Casimir inequalities for a spin-(2, ½, ½) Heisenberg strip with three sites, one square and one pendant spin per cell

Each cell n ∈ ℤ has spins aₙ, bₙ and cₙ of lengths 2, ½ and ½ (ħ = 1), and

H = Σₙ [aₙ·bₙ + aₙ·cₙ + cₙ·aₙ₊₂ + cₙ·cₙ₊₁].

Bound the ground-state energy per cell, e, in exact rationals by adding angular momenta.

Bounds and percentage ranges are rounded outwards (lower ends down, upper ends up). The gap and percentages come from the printed bounds.

Averaged over n, let x = ⟨aₙ·bₙ⟩, y = ⟨aₙ·cₙ + cₙ·aₙ₊₂⟩/2 and z = ⟨cₙ·cₙ₊₁⟩, so that e = x + 2y + z. A block here is two groups of spins, with one coupling inside each and one between them. The pairs in a group of total length A add up to [A(A + 1) − Σs(s + 1)]/2, and groups of lengths A ≥ B have a scalar product in [−B(A + 1), AB]. A block's lowest level, averaged over its images under the lattice's symmetries, is a linear inequality on the means, and a linear program combines these.

Single bonds give x ≥ −3/2, y ≥ −3/2 and z ≥ −3/4, so e ≥ −3/2 − 3 − 3/4 = −21/4 = −5.25.

Blocks of three spins:
- c₁·(a₁ + a₃) ≥ −½×(4 + 1), so y ≥ −5/4 (the last optimum had −3/2).
- c₂·(c₁ + a₂) ≥ −½×(5/2 + 1), so y + z ≥ −7/4 (was −9/4).
Then e = x + y + (y + z) ≥ −3/2 − 5/4 − 7/4 = −9/2 = −4.5. An optimal point is x = −3/2, y = −5/4, z = −1/2.

Blocks of four spins:
- c₁·(a₁ + c₂ + a₃) ≥ −½×(9/2 + 1), so 2y + z ≥ −11/4 (was −3).
Then e = x + (2y + z) ≥ −3/2 − 11/4 = −17/4 = −4.25. An optimal point is x = −3/2, y = −7/6, z = −5/12. Such blocks of five or six gain nothing in x, y and z alone.

All two-group blocks of up to six among nine consecutive spins (ordered a₁, b₁, c₁, a₂, …), with 18 unknowns, stay at −17/4.

From above, take products of blocks in which two groups at full length are coupled to their least total spin. The projection theorem gives the moments, and a bond between blocks has their product. Periods of 1, 2 and 3 cells were searched.
- Single spins, repeated every two cells: point a₁, b₂, c₂ up and b₁, c₁, a₂ down. Then x = −1, y = −1 and z = −1/4, so e ≤ −13/4 = −3.25.
- Pairs, repeated every two cells: couple a₁ with b₁ to total spin 3/2, pointing up, so that ⟨a₁·b₁⟩ = −3/2, ⟨aᶻ₁⟩ = 9/5 and ⟨bᶻ₁⟩ = −3/10; likewise a₂ with b₂, pointing down; point c₂ up and c₁ down. Then x = −3/2, y = −9/10 and z = −1/4, so e ≤ −71/20 = −3.55.
- Up to five spins: nothing lower was found.

Numerically, weighted clusters of 9 spins certify e ≥ −4.142 (0.4 s for the best cluster tried), and a matrix-product state of bond dimension 32 certifies e ≤ −4.074 (2 s). The gap between the rational bounds −17/4 and −71/20 is 0.700, about 17% of |e| ≈ 4.074. By the numerical bounds, the rational lower bound's own error is 15 to 26% of that gap.

The matrix-product state has x = −1.479, y = −1.182 and z = −0.230 (uncertified). Its excess over −17/4, which includes its own error, is the sum of each inequality's slack times its multiplier:

inequality | slack | multiplier | product
x ≥ −3/2 | 0.021 | 1 | 0.021
2y + z ≥ −11/4 | 0.156 | 1 | 0.156

These products, from the rounded means, add up to 0.177.

With coupling J on the z bonds, e = x + 2y + Jz. Other blocks then matter too:
- c₂·(c₁ + a₂ + c₃ + a₄) ≥ −½×(5 + 1), so y + z ≥ −3/2.
- c₂·(c₁ + c₃) ≥ −½×(1 + 1), so z ≥ −1/2.

J | optimal x, y, z | e ≥
0 to 2 | −3/2, −5/4, −1/4 | −4 − (1/4)J
2 to 4 | −3/2, −1, −1/2 | −7/2 − (1/2)J